Ground state of 19 particles with the Coulomb repulsion 1/r on a sphere under gravity

19 identical classical particles lie on the sphere ρ² + z² = 1, each with the energy U = 5(1 + z) (ρ is the distance from the z axis). Each of the 171 pairs adds v = 1/r, with r the straight-line distance. Enclose the lowest energy E₀ over all configurations.

Bounds are rounded outwards (lower ones down, upper ones up). Gaps come from the printed bounds, and shares of the gap are rounded so that they add up.

The tangent in r² at r = 1.45 gives v ≥ 1.0344 − 0.16401r² (rounded outwards). All points lie in a ball of squared radius 1, so Σ_pairs r² ≤ 361, while U ≥ 0, and E₀ ≥ 117.6.

The best of 600 numerical descents (point group Cs), with its particles grouped by place on the meridian, and with distances and energies from the unrounded positions:
particles | ρ | z | azimuths φ (°) | nearest r | ΣU | Σv within
7 | 0.98 to 1 | 0.04 to 0.19 | 36 87 137 192 241 292 341 | 0.69 to 0.73 | 38.5419 | 16.1871
8 | 0.78 to 0.88 | −0.63 to −0.47 | 0 44 87 130 174 220 267 314 | 0.6 to 0.65 | 18.1983 | 26.5921
4 | 0.36 to 0.43 | −0.93 to −0.9 | 87 180 267 353 | 0.57 to 0.58 | 1.7362 | 9.4211
Pairs between rows add 45.8962 (1 with 2), 19.4939 (1 with 3), 35.8234 (2 with 3). The total, verified and rounded up, gives E₀ ≤ 211.891.

Let K(x, x′) = Σ_m K_m(s, s′) cos m(φ − φ′), s being the place on the meridian. If each K_m is a positive semidefinite form in a few functions of s, then Σ_ij K, with i = j included, is a sum of squares. Subtracting it and sharing the one-body terms among the pairs gives E₀ ≥ 171 min [v − 2K(x, x′) + W(x) + W(x′)] with W = [U − K(x, x)]/18. With functions adapted to the trial configuration above, a semidefinite program picks K at sampled positions, and the minimum is then bounded rigorously on small cells that cover all positions. Its dual, the relaxed optimum, is a pair distribution that no configuration need have. The table gives its (uncertified) particle count and mean z in zones cut midway between the rows above. Gaps are relative to 19a|v′(a)| = 30.2, with a = 0.630 the median nearest distance.
functions for m = 0, 1, … | relaxed optimum | lower bound | gap | seconds
5 2 1 | 4.19 at 0.22, 14.32 at −0.65, 0.49 at −0.91 | 197.5 | 48% | 6.8
5 4 2 2 1 | 8.21 at −0.02, 3.07 at −0.52, 7.72 at −0.82 | 206.17 | 19% | 6.9
8 6 5 3 2 2 1 | 5.97 at 0.1, 8.61 at −0.49, 4.42 at −0.88 | 210.53 | 4.5% | 8.2
11 9 7 6 5 4 3 2 2 1 | 6.75 at 0.11, 7.78 at −0.52, 4.47 at −0.89 | 211.706 | 0.61% | 11
13 12 11 10 9 8 6 5 5 4 3 2 1 | 6.72 at 0.1, 8.12 at −0.52, 4.16 at −0.9 | 211.750 | 0.47% | 21

Of the best kernel's gap of 0.141 (with shares from unrounded values), 21% is the trial's Σ_ij K, led by m = 7 (7%) and m = 3 (3%). Passing from sampled positions to whole cells loses 37%, and the rest is pairs above the minimum.

The number n of particles with z > cos(9π/16) ≈ −0.195 is 7 in the trial and 6.72 in the best kernel's relaxed optimum. Once n is fixed, pairs with two, one or no particles there can have separate minima. For n = 7 a new kernel gives 21 × 1.238653 + 84 × 1.23848 + 66 × 1.238195 ≥ 211.764. One more kernel is made for n = 0 to 6 together and one for n = 8 to 19 together (56 s in all), and each n takes the best bound from any kernel, the earlier ones included:
n | E, at least
0 | 211.785
1 | 211.782
2 | 211.779
3 | 211.776
4 | 211.773
5 | 211.770
6 | 211.767
7 | 211.764
8 | 211.776
9 | 211.802
10 | 211.827
11 | 211.852
12 | 211.877
13 to 19 | 211.901
Bounds above 211.891 rule out all but n = 0 to 12 for a ground state. In all, 211.764 ≤ E₀ ≤ 211.891, a gap of 0.42% against the tangent's 312%.